Temple and Lehmann bounds for a sum of two powers in the s wave

In the continuum in three dimensions, H = −∇² + V(r) (ħ = 1, mass ½), with V(r) = r³ + √r. Bound the lowest level E with ℓ = 0, using N-term polynomials in r times r e^(−1.75r) or in r² times r e^(−0.7r²) as reduced radial functions. Errors are relative to the kinetic energy.

Bounds are rounded outwards (lower ones down, upper ones up), and Temple's parameter ρ is rounded down. Errors and the gap come from the printed numbers.

Temple's bound, E ≥ ⟨H⟩ − σ²/(ρ − ⟨H⟩) with σ² = ⟨H²⟩ − ⟨H⟩², follows from (H − E)(H − ρ) ≥ 0. It needs a ρ above ⟨H⟩ and no higher than the rest of this sector's spectrum. Interval arithmetic shows V ≥ −0.807 + 2.4025r². That harmonic potential, a constant plus b²r² with b = 1.55, adds b(4n + 3) to that constant for n nodes. It therefore has its second level at −0.807 + 1.55·7 ≈ 10.043, so take ρ = 10. For reference, node counting gives 4.40617745 < E < 4.40617747, with a kinetic energy near 2.17. The tables give the N-term Ritz upper bound, that state's variance and Temple bound, and Lehmann's lower bound. Brackets give errors from the middle of the node count's interval.

For u = r e^(−1.75r), Hu/u = 3.5/r − 3.0625 + √r + r³. ⟨1/r⟩ = 7/4 = 1.75, ⟨√r⟩ = 15√14 √π/112 ≈ 0.888203 and ⟨r³⟩ = 480/343 ≈ 1.39942, so ⟨H⟩ ≈ 5.35012. The square is 12.25/r² − 21.4375/r + 7/√r + 9.37890625 − 6.125√r + r + 7r² − 6.125r³ + 2r^(7/2) + r⁶, so ⟨H²⟩ ≈ 75.03125 − 37.51563 + 8.70439 + 9.37891 − 5.44024 + 0.85714 + 6.85714 − 8.57143 + 3.58906 + 10.96686 ≈ 63.8575 and σ² ≈ 35.234. Temple subtracts 35.234/4.6499 ≈ 7.577.
With u normalized and ru added, the matrices of 1, H and H² are S ≈ [[1, 0.857143], [0.857143, 0.979592]], H ≈ [[5.35012, 4.1622], [4.1622, 6.93998]] and G ≈ [[63.8575, 21.8868], [21.8868, 105.931]]. From the unrounded entries, Ritz's equation is λ² − 20.6033λ + 80.8735 ≈ 0. Lehmann's bound, the best Temple bound in the span, is the root below ρ of det(G − ρH − λ(H − ρS)), here λ² − 60.6147λ + 1.81044 ≈ 0.
N | Ritz | its σ² | its Temple bound | Lehmann
1 | 5.36 (44%) | 35.2 | −2.23 (306%) | −2.23 (306%)
2 | 5.28 (40%) | 27.7 | −0.59 (230%) | 0.02 (202%)
3 | 4.59 (8.5%) | 8.92 | 2.94 (68%) | 3.76 (30%)
4 | 4.491 (3.9%) | 7.26 | 3.17 (57%) | 4.11 (14%)
6 | 4.430 (1.1%) | 3.27 | 3.84 (26%) | 4.27 (6.3%)
8 | 4.4139 (0.36%) | 1.39 | 4.16 (11%) | 4.365 (1.9%)
At N = 8 (60 ms), the Ritz state's innermost 1% of probability carries 63% of σ², and its outermost 1% carries 27%.

For u = r e^(−0.7r²), Hu/u = 4.2 + √r − 1.96r² + r³. ⟨√r⟩ ≈ 0.9533845, ⟨r²⟩ = 15/14 ≈ 1.071429 and ⟨r³⟩ = 20√35/(49√π) ≈ 1.362364, so ⟨H⟩ ≈ 4.415748. The square is 17.64 + 8.4√r + r − 16.464r² − 3.92r^(5/2) + 8.4r³ + 2r^(7/2) + 3.8416r⁴ − 3.92r⁵ + r⁶, so ⟨H²⟩ ≈ 17.64000 + 8.00843 + 0.95365 − 17.64000 − 4.67158 + 11.44385 + 3.19282 + 7.35000 − 11.44385 + 4.78316 ≈ 19.61648 and σ² ≈ 0.11765. Temple subtracts 0.11765/5.5843 ≈ 0.02107.
Adding r²u gives S ≈ [[1, 1.07143], [1.07143, 1.91327]], H ≈ [[4.41575, 4.86108], [4.86108, 13.6283]] and G ≈ [[19.6165, 23.3113], [23.3113, 118.561]]. From the unrounded entries, Ritz's equation is λ² − 15.23603λ + 47.75757 ≈ 0. Lehmann's is λ² − 17.63460λ + 58.23611 ≈ 0.
N | Ritz | its σ² | its Temple bound | Lehmann
1 | 4.4158 (0.44%) | 0.118 | 4.394 (0.56%) | 4.394 (0.56%)
2 | 4.41231 (0.28%) | 0.0800 | 4.3979 (0.38%) | 4.4004 (0.27%)
3 | 4.40661 (0.020%) | 0.0100 | 4.4048 (0.063%) | 4.4049 (0.059%)
4 | 4.4061931 (0.00072%) | 0.000598 | 4.406086 (0.0042%) | 4.406086 (0.0042%)
6 | 4.4061850 (0.00035%) | 0.000382 | 4.406116 (0.0028%) | 4.406118 (0.0027%)
8 | 4.4061805 (0.00014%) | 0.000209 | 4.406143 (0.0016%) | 4.406143 (0.0016%)
At N = 8 (90 ms), the Ritz state's innermost 1% of probability carries 53% of σ², and its outermost 1% carries 11%. The node count's ρ = 10.62 would take Lehmann's bound to 4.406148 (0.0014%).

With ρ = 10, the tables give at best 4.406143 ≤ E ≤ 4.4061805, a gap of 0.0017%.